Frustrating spins 5/2 on a centred triangle

All 4 sites have spin s = 5/2. H = Σ J Sᵢ·Sⱼ over 6 bonds:
J = 2 on 2–3, 3–4
J = 1 on 1–3
J = x on 1–2, 1–4, 2–4
As x rises from 0, bound the first point x* at which the ground state's total spin changes.

Bounds are rounded outwards (lower ones down, upper ones up), and the intercepts and slopes of the states' lines are rounded up. Percentages come from the printed bounds.

Write H = A + xB. For x ≤ 0, Lieb–Mattis applies to the sublattices {1,2,4} and {3}, of spins 3×5/2 = 15/2 and 5/2, so S = 5. Let E be the lowest energy with S = 5, and F that of the other 10 sectors. Certified diagonalization (<0.1 s) gives, at x = 0:
S | multiplets | energy ≥ | slope ⟨B⟩ ≤
1 | 15 | −25.200 | −5.775
2 | 21 | −27.384 | −1.319
3 | 24 | −29.947 | 4.265
4 | 24 | −32.741 | 10.905
5 | 21 | −35.691 | 18.571
6 | 15 | −25.912 | 18.440
7 | 10 | −14.368 | 18.382
8 | 6 | −1.017 | 18.412
The 3 sectors left out have energy ≥ −23.751.

Split B into solvable pieces, with S(…) summing spins:
  0.5 S(1,2,4)² ≥ 0.5×(1/2)×(3/2) = 0.375
Subtract the squares' s(s+1) terms, 1.5×8.75 = 13.125. So B ≥ 0.375 − 13.125 = −12.75. By Weyl, F ≥ −32.741 − 12.75x while E's state at x = 0 gives E ≤ −35.69 + 18.571x, so x* ≥ 2.949/31.321 ≥ 0.0941.

E and F are concave, so they lie above their chords and below their states' lines ⟨A⟩ + x⟨B⟩. The spin holds while one of E's lines is under F's chords, and has changed once one of F's lines is under E's chords. A coarse scan first finds the spin changed at x = 0.5, so start there.
x = 0.5: E ≥ −26.451 with line −35.621 + 18.343x, and F ≥ −28.191 (S = 1) with line −25.068 − 6.243x.
  −35.621 + 18.343x minus F's chord is −2.88 at 0 and 1.7415 at 0.5, so x* ≥ 0.5×2.88/4.6215 ≥ 0.311.
  S = 4's line from x = 0, −32.74 + 10.905x, minus E's chord is 2.951 at 0 and −0.8365 at 0.5, so x* ≤ 0.5×2.951/3.7875 ≤ 0.390.
x = 0.35: E ≥ −29.21 with line −35.665 + 18.444x, and F ≥ −28.961 (S = 4) with line −32.693 + 10.666x.
  [0, 0.35] is safe: at worst, at 0.35, −29.209 < −28.961.
  −35.665 + 18.444x minus F's chord is −0.2486 at 0.35 and 1.748 at 0.5, so x* ≥ 0.35 + 0.15×0.2486/1.9966 ≥ 0.368.
  −32.693 + 10.666x minus E's chord is 0.2501 at 0.35 and −0.909 at 0.5, so x* ≤ 0.35 + 0.15×0.2501/1.1591 ≤ 0.383.
x = 0.39: E ≥ −28.4726 with line −35.6566 + 18.4208x, and F ≥ −28.535 (S = 4) with line −32.6777 + 10.6227x.
  −35.6566 + 18.4208x minus F's chord is −0.24832 at 0.35 and 0.062512 at 0.39, so x* ≥ 0.35 + 0.04×0.24832/0.310832 ≥ 0.3819.
  −32.6777 + 10.6227x minus E's chord is 0.250245 at 0.35 and −0.062247 at 0.39, so x* ≤ 0.35 + 0.04×0.250245/0.312492 ≤ 0.3821.

So 0.3819 ≤ x* ≤ 0.3821. The width is 0.052% of the lower end, and Weyl's bound reached 25% of that end. To first order in x, S = 4 would cross at (−32.741 + 35.691)/(18.571 − 10.905) ≈ 0.385. Classical spins start to cant near 0.400. Further diagonalization finds a ground state with S = 4 at x = 0.383; S = 1 at x = 0.5; S = 0 at x = 1, 1.5 and 2; S = 1 at x = 3 and 5; S = 2 at x = 10.